Weighted clusters for the SU(4) Heisenberg model on the Cairo pentagonal lattice, J = (1, 1)

SU(4) spins, each with four colours, sit on the infinite Cairo pentagonal lattice (the dual of the tiling 3².4.3.4). Its 2D cell has six sites (A1, A2, B1 to B4), and B2(0,−1) is B2 shifted by (0,−1) cells. Each cell's ten bonds form two symmetry classes:
class 1, J₁ = 1: A1–B1, A1–B2(0,−1), A1–B3, A1–B4, A2–B1(1,0), A2–B2, A2–B3, A2–B4(1,1) (making a connected net)
class 2, J₂ = 1: B1–B2, B3–B4(1,0) (making dimers)
H = Σ J Pᵢⱼ counts each bond once. Pᵢⱼ swaps two sites' colours. Bound the ground-state energy per site, e.

Bounds are rounded outwards (lower ones down, upper ones up). Unless stated otherwise, gaps and percentages come from the printed numbers.

Let p₁, p₂ be the means of ⟨P⟩ over each class. Then e = (4/3)p₁ + (1/3)p₂. The contents of Young diagrams with at most four rows show p₂ ≥ −1 on a bond and 4p₁ ≥ −3 on a four-arm star (A1, B1, B3, B4, B2(0,−1)). Multiplying by 1/3 and 1/3 and summing gives e ≥ −1.3334.

Any state bounds e from above. These repeat a unit along the given cell vectors, perhaps with commuting or disjoint gates on top, so that interval arithmetic can evaluate them on the infinite lattice.
optimized unit | repeated by | e ≤
six unentangled spins | (1,0) (0,1) | 10⁻⁶
two 8-site and one 2-site cluster | (1,1) (1,−2) | −0.6490
two 8-site and one 2-site cluster joined by six 2-site gates | (1,1) (1,−2) | −0.6938

For Anderson's cluster bound, spread one cell's total couplings, 8 for p₁ and 2 for p₂, over the matching terms in a cluster, to make an operator W. Averaged over its symmetry copies, ⟨W⟩ = 6e in the ground state, so e ≥ λ/6 for its lowest eigenvalue λ. The weights can be tuned, and other terms added with weights that cancel over equivalent places, since neither changes that average. These are five of 38 clusters tried with tuned weights, each the best trade-off of bound and simplicity in its size range, except IV, picked as a weaker contrast:
I, B1 with two of its three neighbours and two further sites: B1, A1, A2(−1,0), B4, B3(−1,0)
II, A1 with its four neighbours and two further sites: A1, B1, B2(0,−1), B3, B4, B1(0,−1), A2(−1,−1)
III, A1 with its four neighbours and three further sites: A1, B1, B2(0,−1), B3, B4, B1(0,−1), A2(−1,−1), B3(−1,0)
IV, a class-2 bond with its four neighbours and two further sites: B1, B2, A1, A2, A1(0,1), A2(−1,0), B3, B4(0,1)
V, A1 with its four neighbours and five further sites: A1, B1, B2(0,−1), B3, B4, B1(0,−1), A2(−1,−1), B3(−1,0), A2(−1,0), B2

The table has certified lower bounds on e, with the number of free weights in brackets. The gap is from a row's best bound to the best trial state's energy, relative to 1.1105, that state's depth below the infinite-temperature energy 5/12.
cluster | sites | bonds by class | equal weights | tuned weights | added pair terms | added three-site terms | gap | seconds
I | 5 | 4+1 | −1.2061 | −1.2061 (1) | none free | none free | 46% | 0.1
II | 7 | 6+1 | −1.2635 | −1.1356 (5) | −1.1254 (11) | −1.1142 (22) | 38% | 0.7
III | 8 | 6+2 | −1.2871 | −1.1143 (6) | −1.0546 (18) | −1.0382 (43) | 31% | 1
IV | 8 | 8+1 | −1.1801 | −1.1448 (1) | −1.1398 (2) | −1.1398 (3) | 40% | 0.3
V | 10 | 8+3 | −1.1633 | −1.0620 (9) | −1.0114 (31) | not run | 29% | 7
On V, tuned weights close 22% of the gap from −1.1633 and added pair terms 11%. The 7 sites of II beat the 8 of IV by 0.0256.

Number the sites of V from 1 to 10. Each row's terms share its weight evenly.
for | terms | equal weight | mean in a ground state of that W | tuned weight
p₁ | 1–2 | 1 | −0.326 | 1.68
p₁ | 1–3 | 1 | −0.795 | 1.32
p₁ | 1–4 | 1 | −0.935 | 0.55
p₁ | 1–5 | 1 | −0.345 | 2
p₁ | 2–9 | 1 | −0.821 | 0.76
p₁ | 5–7 | 1 | −0.858 | 0.78
p₁ | 6–7 | 1 | −0.874 | 0.43
p₁ | 8–9 | 1 | −0.878 | 0.48
p₂ | 2–10 | 2/3 | −0.904 | 0.41
p₂ | 3–6 | 2/3 | −0.298 | 0.77
p₂ | 5–8 | 2/3 | −0.518 | 0.82
Equal weights let p₁ be −0.935 on 1–4 but −0.326 on the equivalent 1–2. Tuning gives these two terms the weights 0.55 and 1.7, and both means become −0.624 in a mixture of the tuned W's lowest states. For the Young diagrams [4,2,2,2], [3,3,2,2], [3,3,3,1], [4,3,2,1], [5,2,2,1], W's lowest levels are −6.3736, −6.3732, −6.3531, −6.3097, −6.1799, and no other sector goes below the least of them. With these rounded weights, interval Cholesky factorization proves W ≥ −6.3736, so e ≥ −1.0623. The table's −1.0620 comes from a separate certificate, with the weights tuned to seven decimals.

That optimum still tells apart operators that the lattice makes equivalent. Added terms equalize the sets (a), (b) and (c) in turn, each the best of up to four tried, using 16 of the 22 further free weights.
set | added terms | mean just before its turn | weight
(a) | P on 1–6 | 0.146 | 0.329
(a) | P on 1–8 | 0.119 | 0.116
(a) | P on 1–10 | 0.114 | −0.016
(a) | P on 3–7 | 0.030 | 0.026
(a) | P on 5–9 | 0.056 | 0.048
(a) | P on 7–8 | −0.661 | −0.242
(a) | P on 9–10 | −0.727 | −0.261
(b) | P on 2–4 | −0.002 | −0.132
(b) | P on 2–5 | 0.188 | 0.098
(b) | P on 2–8 | 0.253 | 0.065
(b) | P on 3–4 | −0.337 | −0.135
(b) | P on 3–5 | 0.178 | 0.009
(b) | P on 4–10 | 0.314 | 0.045
(b) | P on 5–6 | 0.184 | 0.05
(c) | P on 3–8 | 0.346 | 0.017
(c) | P on 4–6 | 0.317 | 0.016
(c) | P on 5–10 | 0.370 | 0.055
(c) | P on 6–8 | 0.122 | −0.054
(c) | P on 8–10 | 0.100 | −0.034
The eleven earlier weights are now 1.826, 1.093, 0.995, 1.761, 0.935, 0.91, 0.197, 0.283, 0.836, 0.216, 0.948. With this rounding, W ≥ −6.0808, so e ≥ −1.0135, a gain of 0.0488. With unrounded weights, the three steps bring 82%, 15% and 4% of the gain (101% in all, owing to rounding). The table's −1.0114 comes from a separate certificate, with all 31 free weights tuned to seven decimals.

The best lower bound is the table's entry for V with added pair terms, whose certificate isn't printed. So −1.0114 ≤ e ≤ −0.6938, which is 0.6938 to 1.0114 below the unentangled state's 0.
uncertified mean | optimum of cluster V | best trial state | difference × coefficient in e
p₁ | −0.5895 | −0.3512 | 0.3177
p₂ | −0.6759 | −0.6770 | −0.0004
The last column adds up to 0.3173, which differs from cluster V's gap of 0.3176 owing to rounding.

Retuning cluster III, without added terms, at other values of J₂ gives these bounds, beside its uncertified means:
J₂ | e ≥ | p₁ | p₂
0.25 | −0.9740 | −0.71 | −0.37
0.5 | −1.0112 | −0.70 | −0.50
0.75 | −1.0573 | −0.68 | −0.61
1.25 | −1.1808 | −0.62 | −0.84
1.5 | −1.2526 | −0.61 | −0.88
2 | −1.4038 | −0.59 | −0.93